Bound states of a network with four attractive vertices and three leads

The wires are AB, AD, BC, BE, EF, EG, EH, FI, GL, HJ, HK, IL, JM of length 1. Half-infinite leads start at A, H and J. A continuous ψ has the energy ∫ψ′² + Σαψ(vertex)², with α = −3 at D, E and G; α = −2 at H; α = 0 at A, B, C and J; α = 2 at F, I, K, L and M. Count the levels λ = −κ² below the continuum, and bound them.

Bounds on λ and κ are rounded outwards (lower ones down, upper ones up), and for the supersolution κ coth κℓ is rounded down and κ/sinh κℓ up. Percentages and factors come from the printed bounds, and are rounded up.

For given vertex values, named after the vertices, the least energy is approached with ψ linear on the wires and nearly constant on the leads:

2A² + 3B² + C² − 2D² + E² + 4F² − G² + H² + 4I² + 2J² + 3K² + 4L² + 3M² − 2AB − 2AD − 2BC − 2BE − 2EF − 2EG − 2EH − 2FI − 2GL − 2HJ − 2HK − 2IL − 2JM
= (C − B)² − 2(D + A/2)² + (5/2)(A − 2B/5)² + (8/5)(B − 5E/8)² + 3(K − H/3)² + 3(M − J/3)² + (5/3)(J − 3H/5)² + (1/15)(H − 15E)² − (117/8)(E + 8F/117 + 8G/117)² + (476/117)(F + 2G/119 − 117I/476)² − (111/119)(G − 2I/111 + 119L/111)² + (1667/444)(I − 452L/1667)² + (7995/1667)L².

With three negative squares, there are exactly three negative levels.

Cutting every wire at its midpoint lowers all levels, and forcing ψ = 0 at a vertex's neighbours raises the lowest. Either way, each attractive vertex is left at the centre of a star, whose κ solves one equation.

vertex | cut star | pinned star
D | κ[tanh(κ/2)] = 3, κ ≤ 3.244 | κ[coth(κ)] = 3, κ ≥ 2.98
E | κ[4 tanh(κ/2)] = 3, κ ≤ 1.307 | unbound: Σ1/ℓ = 4 ≥ 3
G | κ[2 tanh(κ/2)] = 3, κ ≤ 1.981 | κ[2 coth(κ)] = 3, κ ≥ 1.28
H | κ[1 + 3 tanh(κ/2)] = 2, κ ≤ 0.889 | unbound: Σ1/ℓ = 3 ≥ 2

So −10.6 ≤ λ₁ ≤ −8.88.

For given vertex values, the least energy plus κ²∫ψ² is a quadratic form. Its matrix Q has the diagonal α + κ×(leads) + Σκ coth κℓ and the off-diagonals −κ/sinh κℓ. At κ = 3, (κ coth κℓ, κ/sinh κℓ) is (3.014, 0.300) for ℓ = 1. Rounded down and applied to (1, 1, 1, 22, 1, 1, 1, 1, 1, 1, 1, 1, 1), Q gives

A: 9.028×1 − 0.300×(1 + 22) = 2.128
B: 9.042×1 − 0.300×(1 + 1 + 1) = 8.142
C: 3.014×1 − 0.300×1 = 2.714
D: 0.014×22 − 0.300×1 = 0.008
E: 9.056×1 − 0.300×(1 + 1 + 1 + 1) = 7.856
F: 8.028×1 − 0.300×(1 + 1) = 7.428
G: 3.028×1 − 0.300×(1 + 1) = 2.428
H: 10.042×1 − 0.300×(1 + 1 + 1) = 9.142
I: 8.028×1 − 0.300×(1 + 1) = 7.428
J: 9.028×1 − 0.300×(1 + 1) = 8.428
K: 5.014×1 − 0.300×1 = 4.714
L: 8.028×1 − 0.300×(1 + 1) = 7.428
M: 5.014×1 − 0.300×1 = 4.714

Such a positive vector with no negative row (a supersolution) makes Q positive semidefinite, so λ₁ ≥ −9. In general Q has one negative pivot for each level below −κ². Take the pivots from A to M.

At κ = 2.995 they are 9.02, 9.02, 3.00, 8.7×10⁻⁶, 9.02, 8.01, 3.01, 10.0, 8.01, 9.01, 5.00, 7.98, 5.00, and at 2.994 the negative one is D's −0.00098, so −8.9701 ≤ λ₁ ≤ −8.9640.
At κ = 1.466 they are 4.73, 4.79, 1.52, −1.48, 3.41, 5.11, 0.108, 3.98, 5.16, 4.60, 3.50, 0.094, 3.51, and at 1.465 the negative ones are D's −1.5 and L's −0.0059, so −2.1492 ≤ λ₂ ≤ −2.1462.
At κ = 0.371 they are 2.46, 2.75, 0.698, −2.42, 0.679, 2.68, −3.05, 0.869, 3.79, 1.35, 1.03, 1.57, 0.142, and at 0.37 the negative ones are D's −2.4, G's −3.1 and M's −0.013, so −0.13765 ≤ λ₃ ≤ −0.13690.

Against those upper bounds, κ² of the deepest cut stars overstates the binding energies by at most 18%, 83% and a factor of 13, and the supersolution, with κ set just above the numerical ground state's, overstates the first by at most 0.41%.